Local energies of the spin-½ XX two-leg ladder

Each cell n ∈ ℤ has spins aₙ and bₙ of length ½ (ħ = 1), and

H = Σₙ [aˣₙaˣₙ₊₁ + aʸₙaʸₙ₊₁ + bˣₙbˣₙ₊₁ + bʸₙbʸₙ₊₁ + 1.5 (aˣₙbˣₙ + aʸₙbʸₙ)].

Bound the ground-state energy per cell, e, by Barta's inequality with Jastrow functions.

Bounds are rounded outwards (lower ones down, upper ones and ⟨H⟩ up), but a fraction's decimal after ≈ is rounded to the nearest. Gaps come from the printed bounds.

Turning a₁, b₂, a₃, b₄, … by π about z leaves no positive off-diagonal element. The ground state is then nonnegative, so for any ψ > 0, e is an average of the local energy Hψ/ψ per cell over configurations, and at least its minimum. A pattern lists the sites in the order a₁, b₁, a₂, … and repeats.

For ψ = 1 the local energy is 0 on ↑↑, −0.75 on ↑↓, −0.875 on ↑↑↑↓, −1 on ↑↑↓↓, −1.75 on ↑↓↓↑, −7/6 on ↑↑↑↓↓↑ and −17/12 on ↑↓↑↓↓↑, and a search of all patterns finds nothing lower than −1.75.

For ψ = Πₙ u^(2 aᶻₙbᶻₙ) v^(2 bᶻₙaᶻₙ₊₁), lowering aᶻₙ and raising aᶻₙ₊₁ multiplies ψ by u^(−2bᶻₙ + 2bᶻₙ₊₁) v^(−2bᶻₙ₋₁ + 2bᶻₙ); lowering bᶻₙ and raising bᶻₙ₊₁, by u^(−2aᶻₙ + 2aᶻₙ₊₁) v^(−2aᶻₙ₊₁ + 2aᶻₙ₊₂); lowering aᶻₙ and raising bᶻₙ, by v^(−2bᶻₙ₋₁ + 2aᶻₙ₊₁) (with the values before the move).

pattern | local energy | at u = 25/24, v = 20/17
↑↑ | 0 | 0.0000
↑↓ | −0.75v² | −1.0381
↑↑↑↓ | −0.875 | −0.8750
↑↑↓↓ | −u⁻²v² | −1.2756
↑↓↓↑ | −0.75v⁻² − u²v⁻² | −1.32584
↑↑↓↑↑↓ | −0.5 − (1/3)(v² + u²) | −1.3231
↑↓↑↓↓↑ | −0.5 − 0.25v⁻² − (1/3)(u²v⁻² + u²) | −1.3036

Each piece of the local energy depends on at most five consecutive spins, so a configuration is a path through overlapping words, and the lowest is a cycle. The table shows a few, including the lowest from a search of them all, the pattern ↑↓↓↑, so e ≥ −1.3259.

For ψ = Πₙ u^(2 aᶻₙbᶻₙ) v^(2 (aᶻₙaᶻₙ₊₁ + bᶻₙbᶻₙ₊₁)) w^(2 bᶻₙaᶻₙ₊₁), lowering aᶻₙ and raising aᶻₙ₊₁ multiplies ψ by u^(−2bᶻₙ + 2bᶻₙ₊₁) v^(−2aᶻₙ₋₁ + 2aᶻₙ₊₂) w^(−2bᶻₙ₋₁ + 2bᶻₙ); lowering bᶻₙ and raising bᶻₙ₊₁, by u^(−2aᶻₙ + 2aᶻₙ₊₁) v^(−2bᶻₙ₋₁ + 2bᶻₙ₊₂) w^(−2aᶻₙ₊₁ + 2aᶻₙ₊₂); lowering aᶻₙ and raising bᶻₙ, by v^(−2aᶻₙ₋₁ + 2bᶻₙ₋₁ − 2aᶻₙ₊₁ + 2bᶻₙ₊₁) w^(−2bᶻₙ₋₁ + 2aᶻₙ₊₁).

pattern | local energy | at u = 17/21, v = 19/21, w = 21/22
↑↑ | 0 | 0.0000
↑↓ | −0.75v⁻⁴w² | −1.0198
↑↑↑↓ | −0.375 − 0.5v² | −0.7843
↑↑↓↓ | −u⁻²v²w² | −1.1382
↑↓↓↑ | −0.75v⁴w⁻² − u²v²w⁻² | −1.1403
↑↑↑↓↓↓ | −(1/3)u⁻² − (7/12)w⁻² | −1.1489
↑↓↑↓↓↑ | −0.5 − 0.25v⁴w⁻² − (1/3)(u²w⁻² + u²) | −1.1420
↑↓↑↓↓↑↓↑ | −0.75 − 0.5u²v⁻² | −1.1503

With words of seven spins, the search finds no cycle below the pattern ↑↓↑↓↓↑↓↑, so e ≥ −1661/1444 ≈ −1.1503.

A matrix-product state of bond dimension 32 gives e ≤ −1.039. Each row below optimizes one factor for every product of z components of its type and of even degree. Distances count places in the order above. The factors printed above were simplified, so a row of the same type can do better. A gap is the distance to −1.039 as a fraction of |e| ≈ 1.039.

products | factors | e ≥ | gap | some lowest patterns | ⟨H⟩ in ψ | time
pairs, distance ≤ 1 | 2 | −1.310 | 26% | ↑↑↓↓, ↑↓↓↑, ↑↑↓↑↑↓ | −0.843 | 0.01 s
pairs, distance ≤ 2 | 4 | −1.148 | 10% | ↑↑↓↓, ↑↓↓↑, ↑↑↑↓↓↓ | −0.965 | 0.02 s
pairs, distance ≤ 3 | 6 | −1.110 | 6.8% | ↑↑↓↓, ↑↓↓↑, ↑↓↑↓↓↑↓↑ | −0.972 | 0.03 s
pairs, distance ≤ 4 | 8 | −1.100 | 5.9% | ↑↑↓↓, ↑↓↓↑, ↑↑↑↑↓↓↓↓ | −0.983 | 0.04 s
pairs, distance ≤ 5 | 10 | −1.100 | 5.9% | ↓↑, ↑↑↓↓, ↑↓↓↑ | −0.982 | 0.1 s
pairs, distance ≤ 6 | 12 | −1.089 | 4.8% | ↓↑, ↑↑↓↓, ↑↓↓↑ | not computed | 0.5 s
degree ≤ 4, distance ≤ 3 | 8 | −1.105 | 6.4% | ↑↑↓↓, ↑↓↓↑, ↑↑↓↓↑↓ | −0.959 | 0.06 s
degree ≤ 4, distance ≤ 4 | 16 | −1.086 | 4.5% | ↑↓, ↑↑↓↓, ↑↓↓↑ | −0.994 | 0.1 s

So local energies and that state give −1.086 ≤ e ≤ −1.039. The lower bound comes from the optimized factors of the row “degree ≤ 4, distance ≤ 4”, by a separate certificate that is not printed. For comparison, locally translation-invariant density matrices on eight spins give e ≥ −1.072 (0.3 s), a gap of 0.033, which is 1.4 times narrower than the 0.047 of local energies. Altogether, with those density matrices, −1.072 ≤ e ≤ −1.039.